Which solvable potential comes closest to an algebraic well in five dimensions?

In the continuum in five dimensions, H = −∇² + V(r) (ħ = 1, mass ½), with V(r) = −200/(1 + r⁴). With n radial nodes, bound the levels (n = 0, ℓ = 0), (n = 0, ℓ = 2), (n = 1, ℓ = 1) and (n = 2, ℓ = 0) by pointwise comparison with solvable potentials. Errors, in brackets, are relative to the binding energy.

Bounds are rounded outwards (lower ones down, upper ones up); bounds on U − W may have an extra margin. Errors and the gap come from the printed numbers.

Let U be V plus the centrifugal term. If U − W ≥ c everywhere, min–max puts each level above c plus W's level, and U − W ≤ c puts it below. Each c is proved in interval arithmetic, for rounded parameters. Only some of the forms tried are listed. On each side the last is the best, leaving aside any that barely improves on a simpler one. Errors are measured from the middle of the node count's interval.

For n = 0, ℓ = 0, U = −200/(1 + r⁴) + 2/r², and a validated node count gives −160.67 < E < −160.66.
- The Coulomb form, W = s(s − 1)/r² − b/r, has the level −b²/(2n + 2s)². With s = 2 and b = 16.9: W = 2/r² − 16.9/r and U − W ≥ −154.8, tightest at r ≈ 0.47. Adding −(16.9/4)² ≈ −17.9 gives E ≥ −173 (7.7%).
- The Morse form, W = α²b²(e^(−2α(r − s)) − 2e^(−α(r − s))), has the level −α²(b − n − ½)² if b > n + ½, on the whole line, which only lowers it. With α = 1.6, s = 0.414 and b = 8.32: W = 177.209344[e^(−3.2(r − 0.414)) − 2e^(−1.6(r − 0.414))] and U − W ≥ −6.21, tightest at r ≈ 0.27 and 0.56. Adding −(1.6·7.82)² ≈ −156.55 gives E ≥ −162.8 (1.3%).
- From below, the search found no gain from moving s away from 2 in the Coulomb form.
- The oscillator form, W = s(s − 1)/r² + b²r², has the level b(4n + 2s + 1). With s = 2 and b = 10: W = 2/r² + 100r² and U − W ≤ −199.9, tightest at r ≈ 0 and 1.0. Adding 10·5 ≈ 50.0 gives E ≤ −149 (7.3%).
- Pseudoharmonic, with s = 2.43 and b = 11.2: W = 3.4749/r² + 125.44r² and U − W ≤ −224.04, tightest at r ≈ 0.38 and 0.86. Adding 11.2·5.86 ≈ 65.63 gives E ≤ −158.4 (1.4%).
- The trigonometric Rosen–Morse form, W = s(s − 1)α²/sin²(αr) − bα cot(αr), has the level −b²/(2n + 2s)² + α²(n + s)² inside a wall at π/α. With α = 2.9, s = 2.5 and b = 8.93: W = 31.5375/sin²(2.9r) − 25.897 cot(2.9r) and U − W ≤ −208.22, tightest at r ≈ 0.32 and 0.63. Adding 7.25² − (8.93/5)² ≈ 49.37 gives E ≤ −158.8 (1.2%).
The gap is 2.5%. This is how far the two best curves lie from U:
r | 0.2 | 0.33 | 0.47 | 0.64 | 0.81
probability inside r | 2% | 16% | 49% | 85% | 98%
Morse, below | 4.19 | 0.46 | 0.48 | 0.72 | 7.62
trigonometric Rosen–Morse, above | 6.94 | 0.02 | 0.90 | 0.005 | 16.25

For n = 0, ℓ = 2, U = −200/(1 + r⁴) + 12/r², and a validated node count gives −120.183 < E < −120.182.
- Coulomb, with s = 4 and b = 52.9: W = 12/r² − 52.9/r and U − W ≥ −89, tightest at r ≈ 0.61. Adding −(52.9/8)² ≈ −43.7 gives E ≥ −133 (11%).
- Morse, with α = 2, s = 0.572 and b = 5.99: W = 143.5204[e^(−4(r − 0.572)) − 2e^(−2(r − 0.572))] and U − W ≥ −0.78, tightest at r ≈ 0.38 and 0.65. Adding −(2·5.49)² ≈ −120.56 gives E ≥ −121.4 (1.0%).
- Kratzer, with s = 10.9 and b = 374: W = 107.91/r² − 374/r and U − W ≤ 180.06, tightest at r ≈ 0.58 and 1.2. Adding −(374/21.8)² ≈ −294.33 gives E ≤ −114.2 (5.0%).
- Trigonometric Rosen–Morse, with α = 1.9, s = 5.52 and b = 49.8: W = 90.070944/sin²(1.9r) − 94.62 cot(1.9r) and U − W ≤ −208.6, tightest at r ≈ 0.48 and 0.79. Adding 10.488² − (49.8/11.04)² ≈ 89.65 gives E ≤ −118.9 (1.1%).
- Pseudoharmonic, with s = 4.39 and b = 11.7: W = 14.8821/r² + 136.89r² and U − W ≤ −233.966, tightest at r ≈ 0.48 and 0.79. Adding 11.7·9.78 ≈ 114.426 gives E ≤ −119.54 (0.53%).

For n = 1, ℓ = 1, U = −200/(1 + r⁴) + 6/r², and a validated node count gives −96.47 < E < −96.46.
- Coulomb, with s = 3 and b = 52: W = 6/r² − 52/r and U − W ≥ −90.44, tightest at r ≈ 0.61. Adding −(52/8)² ≈ −42.25 gives E ≥ −132.7 (38%).
- Morse, with α = 2, s = 0.491 and b = 6.49: W = 168.4804[e^(−4(r − 0.491)) − 2e^(−2(r − 0.491))] and U − W ≥ −0.36, tightest at r ≈ 0.28, 0.74 and 4.0. Adding −(2·4.99)² ≈ −99.60 gives E ≥ −100.0 (3.7%).
- Oscillator, with s = 3 and b = 10: W = 6/r² + 100r² and U − W ≤ −199.99, tightest at r ≈ 0 and 1.0. Adding 10·11 ≈ 110.00 gives E ≤ −89.9 (6.8%).
- Trigonometric Rosen–Morse, with α = 2, s = 4.18 and b = 37.6: W = 53.1696/sin²(2r) − 75.2 cot(2r) and U − W ≤ −186.78, tightest at r ≈ 0.35 and 0.87. Adding 10.36² − (37.6/10.36)² ≈ 94.16 gives E ≤ −92.6 (4.0%).
- Pseudoharmonic, with s = 3.23 and b = 11.1: W = 7.2029/r² + 123.21r² and U − W ≤ −221.94, tightest at r ≈ 0.36 and 0.88. Adding 11.1·11.46 ≈ 127.21 gives E ≤ −94.7 (1.8%).

For n = 2, ℓ = 0, U = −200/(1 + r⁴) + 2/r², and a validated node count gives −75.47 < E < −75.46.
- Morse, with α = 2, s = 0.4 and b = 7.04: W = 198.2464[e^(−4(r − 0.4)) − 2e^(−2(r − 0.4))] and U − W ≥ −0.64, tightest at r ≈ 0.18, 0.79 and 3.7. Adding −(2·4.54)² ≈ −82.45 gives E ≥ −83.1 (10%).
- Trigonometric Rosen–Morse, with α = 1.9, s = 3.31 and b = 39.1: W = 27.602421/sin²(1.9r) − 74.29 cot(1.9r) and U − W ≤ −154.2, tightest at r ≈ 0.27 and 1.0. Adding 10.089² − (39.1/10.62)² ≈ 88.23 gives E ≤ −65.9 (13%).
- Oscillator, with s = 2 and b = 10: W = 2/r² + 100r² and U − W ≤ −199.99, tightest at r ≈ 0 and 1.0. Adding 10·13 ≈ 130.00 gives E ≤ −69.9 (7.4%).
- Pseudoharmonic, with s = 2.08 and b = 10.5: W = 2.2464/r² + 110.25r² and U − W ≤ −209.93, tightest at r ≈ 0.23 and 0.95. Adding 10.5·13.16 ≈ 138.18 gives E ≤ −71.7 (5.0%).

By these comparisons, the step from (n = 0, ℓ = 2) up to (n = 1, ℓ = 1) is between 19.5 and 26.7, which proves their order.